A Delsarte–Yudin test of the axes through an eigenspace embedding of the point graph of a generalized hexagon of order (2, 1) as a ground state of 1/(r² + 1)² on ℝP⁷

N = 21 undirected axes in ℝ⁸ act as classical particles. Two at an angle θ have the distance r = sin θ. The energy E sums 1/(r² + 1)² over all 210 pairs, and E₀ is its minimum. The candidate is the axes through the vertices of the point graph of a generalized hexagon of order (2, 1), which is distance-regular with intersection array {4, 2, 2; 1, 1, 2}, projected on the eigenspace −2 of its adjacency matrix and normalized.

Bounds are rounded outwards (lower ones down, upper ones up). Unlike other decimals, differences from a bound (also as percentages) use its printed value, and shares of the slack are rounded so that they add up.

A vertex has 4, 8, 8 others at graph distances 1, 2, 3. The eigenvalue equation for the inner products t_i at distance i reads 4t₁ = −2, 1 + t₁ + 2t₂ = −2t₁, t₁ + t₂ + 2t₃ = −2t₂, so they are −1/2, 1/4, −1/8. Their squares sum to 21/8 over all vertices, which confirms the dimension 21/(21/8) = 8. For axes these inner products are squared.

With t = cos²θ, a pair has f(t) = 1/(2 − t)². The zonal polynomials of ℝP⁷ are P₁ = (8t − 1)/7, P₂ = (40t² − 20t + 1)/21, P₃ = (896t³ − 840t² + 180t − 5)/231, P₄ = (3840t⁴ − 5376t³ + 2240t² − 280t + 5)/429, P₅ = (22528t⁵ − 42240t⁴ + 26880t³ − 6720t² + 560t − 7)/1001, … Decimals are calculated from unrounded values, and then rounded.
t | partners n | f | P₁ | P₂ | P₃ | P₄ | P₅
1/64 | 8 | 4096/16129 | −1/8 | 17/512 | −233/22528 | 2287/851968 | 0.00020921
1/16 | 8 | 256/961 | −1/14 | −1/224 | 17/1232 | −427/36608 | 3937/512512
1/4 | 4 | 16/49 | 1/7 | −1/14 | 1/154 | 2/143 | −10/1001
So E/N = ½ Σ n f = 2.73443. The candidate's structure factors S_k = 1 + Σ n P_k are S₁ = 0, S₂ = 423/448, S₃ = 2967/2816, S₄ = 0.98411, S₅ = 1.0232, so it's a 1-design. Any configuration's S_k are sums of squares, and for h = Σ c_k P_k,
2E/N = 21c₀ − h(1) + Σ n (f − h) + Σ_(k≥1) c_k S_k.
A bound needs h ≤ f and c₁, c₂, … ≥ 0.

Interpolating f at its own 1/64, 1/64, 1/16, 1/16, 1/4, 1/4 gives Newton coefficients 4096/16129, 0.255952, 0.199755, 0.138015, 0.100956, 0.0703118, and h = 0.291117 + 0.346103 P₁ + 0.208121 P₂ + 0.0844532 P₃ + 0.0228159 P₄ + 0.00312421 P₅. It proves E₀/N ≥ 2.5788, and misses the candidate by (c₂S₂ + c₃S₃ + c₄S₄ + c₅S₅)/2 ≈ 0.156.

With S₁ = 0 the 20 partners have the mean t = 13/160, so Jensen's inequality suggests a tangent nearby. At t = 1/10, f = 100/361 and f′ = 2000/6859, so the tangent is h = 1950/6859 + (1750/6859) P₁. The slack f − h = (100/6859)(t − 1/10)²(59 − 20t)/(2 − t)² is nonnegative on [0, 1). Hence E₀/N ≥ (21c₀ − h(1))/2 = (21 × 1950/6859 − 3700/6859)/2, and
2.7154 ≤ E₀/N ≤ 2.7345.

These bounds differ by 0.0191, which is 11% of the 0.177 saved over random positions. Of the slack, 32.6% comes from t = 1/64, 6.6% from t = 1/16 and 60.8% from t = 1/4. The candidate is not a ground state: numerical descent reaches a verified E/N ≤ 2.7184, which is below the candidate's E/N by 0.0160, or 84% of the gap. So 2.7154 ≤ E₀/N ≤ 2.7184.